Error bounds on the π population of C9 in indole

Indole, C₈H₇N, has the SMILES c1ccc2[nH]ccc2c1, whose order numbers its heavy atoms. It is held planar, with these (y, z) in Å: C1 (−0.72, −2.09), C2 (0.69, −2.09), C3 (1.41, −0.90), C4 (0.69, 0.29), N5 (1.12, 1.60), C6 (0.02, 2.45), C7 (−1.13, 1.70), C8 (−0.73, 0.32), C9 (−1.43, −0.90). Hydrogens lie on the outer bisectors, with C–H = 1.09 Å and N–H = 1.01 Å. Ĥ is the Coulomb Hamiltonian of 8 of its 10 valence π electrons (54 electrons in all are frozen) in 8 orbitals: π₂² π₃² π₄² π₅² of Hartree–Fock (RHF) in 6-31G, and the 4 virtual π combinations closest to the STO-3G space. Its rounded integrals define a finite-basis problem, not the continuum one. Energies are in mEh, with totals counted from E(RHF) = −361.334 Eh. The Fock levels are π₂ −461 (22% on C1), π₃ −382 (27% on C7), π₄ −299 (29% on C1), π₅ −279, π₆ 209, π₇ 261, π₈ 337 (32% on C7) and π₉ 481 (21% on C8). Percentages are uncertified weights of orbitals on atoms and, below, of vectors in excitations i → a of the RHF determinant (only the largest are listed).

ψ is the lowest of 1764 ¹A′ states (in Cs), and A is the π population of C9, the number of electrons in its atomic orbital. Operators are projected on these states. Atomic orbitals are the valence STO-3G functions, projected on all valence π orbitals, inactive ones included, and Löwdin-orthogonalized. Enclose ⟨A⟩ in ψ from the means E, a and standard deviations σ, Δ of Ĥ, A in trial states φ: Ritz vectors in the Hartree–Fock determinant's Krylov spaces. A sharp floor under the second level may be used. Bounds are rounded outwards. Widths are taken from the printed bounds; other table entries, intermediate steps and diagnostics use unrounded values.

As an exception, ratios quoted in the text come from the printed numbers. Bounds on sin θ and the margin after ± are rounded up, and the worst-case cos θ down.

The one-electron matrix of A has the rounded eigenvalues 0 (×7), 0.976, and the frozen electrons add 0.047. Filling the unrounded ones from either end with 4 pairs gives A₋ = 0.04 ≤ A ≤ A₊ = 2. Shell by shell, RHF gives 0.0471 (frozen electrons) + 2×0.1600 (π₂) + 2×0.1051 (π₃) + 2×0.0500 (π₄) + 2×0.1606 (π₅) ≈ 0.998. The determinant's Δ² = 2×0.189² (π₅ → π₆) + 2×0.189² (π₂ → π₆) + 2×0.163² (π₅ → π₉) + 2×0.163² (π₂ → π₉) + 2×0.153² (π₃ → π₆) + 2×0.132² (π₃ → π₉) + … ≈ 0.690², and its σ² = 251² is 9.3% π₄ π₅ → π₆ π₇, 8.9% π₃ π₅ → π₆ π₈ and 7.1% π₄² → π₇². The second ¹A′ level (44% π₄ → π₆), rounded down, is β = 158. A verified Cholesky factorization of Ĥ − β plus a rank-one term proves that only ψ lies below it (this step needs the whole matrix, and is not timed below).

Write ψ = φ cos θ + χ sin θ, with χ ⊥ φ. Any admixture of levels above β adds to the spread of φ's energy, so (Temple, Eckart) tan θ ≤ σ/(β − E), which for Krylov 2 is 106.9/(158 + 68.0): at worst, sin θ = 0.4276 and cos θ = 0.9039. If B ⪰ 0 has mean b in φ, Cauchy–Schwarz gives ⟨B⟩ ≥ ⟨ψ|B|φ⟩²/b ≥ (b cos θ − Δ sin θ)²/b for a positive bracket (Weinhold). Here a = 0.999 and Δ = 0.6211. For B = A − 0.04 the bracket is 0.959×0.9039 − 0.6211×0.4276 = 0.601, so ⟨A⟩ ≥ 0.04 + 0.601²/0.959 ≈ 0.41. For B = 2 − A the bracket is 1.001×0.9039 − 0.6211×0.4276 = 0.639, so ⟨A⟩ ≤ 2 − 0.639²/1.001 ≈ 1.60. Without Δ, the bound a ± (A₊ − A₋) sin θ = 0.999 ± 0.838 is 1.4 times as wide.

The same steps for each trial state, with the milliseconds taken to find it, give:
φ | dimension | ms | E | σ | a | Δ | sin θ ≤ | lower | upper
RHF | 1 | <0.1 | 0.0 | 251 | 0.998 | 0.690 | 0.847 | A₋ | A₊
Krylov 2 | 2 | 5 | −68.0 | 107 | 0.999 | 0.621 | 0.428 | 0.41 | 1.60
Krylov 4 | 4 | 10 | −79.0 | 27.9 | 1.001 | 0.594 | 0.117 | 0.85 | 1.15
Krylov 6 | 6 | 16 | −79.6 | 6.73 | 1.002 | 0.591 | 0.0284 | 0.967 | 1.036
Krylov 8 | 8 | 21 | −79.6 | 2.15 | 1.002 | 0.591 | 0.00906 | 0.991 | 1.013
Krylov 12 | 12 | 32 | −79.6 | 0.174 | 1.0023 | 0.591 | 0.000734 | 1.0014 | 1.0032
Krylov 16 | 16 | 43 | −79.6 | 0.0199 | 1.00221 | 0.591 | 8.37×10⁻⁵ | 1.00211 | 1.00231

The RHF value, 0.998246, is first excluded by Krylov 12, and Krylov 16 proves that correlation in this space raises ⟨A⟩ by 0.00386 to 0.00407. The width at Krylov 16 is 5.1% of 0.00395, the distance from RHF's 0.99825 to the uncertified true 1.00220.

Diagonalization (uncertified) gives E₀ = −79.60 and ⟨A⟩ = 1.002204, and locates the slack. For some of the trial states, the table compares the bound on sin θ that an exact E₀ would allow with the true value, and then shows what the error χ is made of and how much it changes ⟨A⟩:
φ | E − E₀ | Eckart's √((E − E₀)/(β − E₀)) | true sin θ | χ | unsigned cosine of χ and (A − a)φ | linear term, sin 2θ ⟨χ, Aφ⟩ | ⟨A⟩ − a
Krylov 2 | 12 | 0.23 | 0.13 | 70% doubles | 0.023 | 0.0037 | 0.0035
Krylov 4 | 0.61 | 0.051 | 0.029 | 69% doubles | 0.042 | 0.0014 | 0.0015
Krylov 6 | 0.041 | 0.014 | 0.0082 | 49% doubles | 0.043 | 0.00042 | 0.00043
Krylov 8 | 0.0044 | 0.0043 | 0.0028 | 50% singles | 0.0078 | −2.6×10⁻⁵ | −2.6×10⁻⁵
Krylov 12 | 2.8×10⁻⁵ | 0.00035 | 0.00022 | 61% singles | 0.27 | −6.9×10⁻⁵ | −6.9×10⁻⁵

At Krylov 4, the bound on sin θ is 4.0 times the truth: it allows for an error only 238 above E₀, while the root-mean-square excitation is 972. For Krylov 4, (A − a)φ is 93% singles and χ mainly doubles, and taking the two as parallel overstates the linear term 24-fold.

With Krylov 16's sin θ ≤ 8.37×10⁻⁵, the same quantity at some other places is bounded too:
place | range | RHF | a | Δ | lower | upper
C1 | [0.02, 2] | 1.0436 | 1.03298 | 0.599 | 1.03288 | 1.03309
C2 | [0.02, 2] | 1.0074 | 1.00962 | 0.596 | 1.00952 | 1.00973
C3 | [0.09, 2] | 1.0614 | 1.05565 | 0.583 | 1.05554 | 1.05575
C4 | [0.41, 2] | 1.0178 | 1.02481 | 0.499 | 1.02473 | 1.02490
N5 | [0.78, 2] | 1.679 | 1.67771 | 0.360 | 1.67765 | 1.67778
C6 | [0.27, 2] | 1.0347 | 1.05276 | 0.529 | 1.05267 | 1.05286
C7 | [0.13, 2] | 1.1158 | 1.10209 | 0.571 | 1.10199 | 1.10219

This proves the order C9 < C2 < C4 < C1 < C6 < C3 < C7 < N5, whereas RHF puts C1 above C6.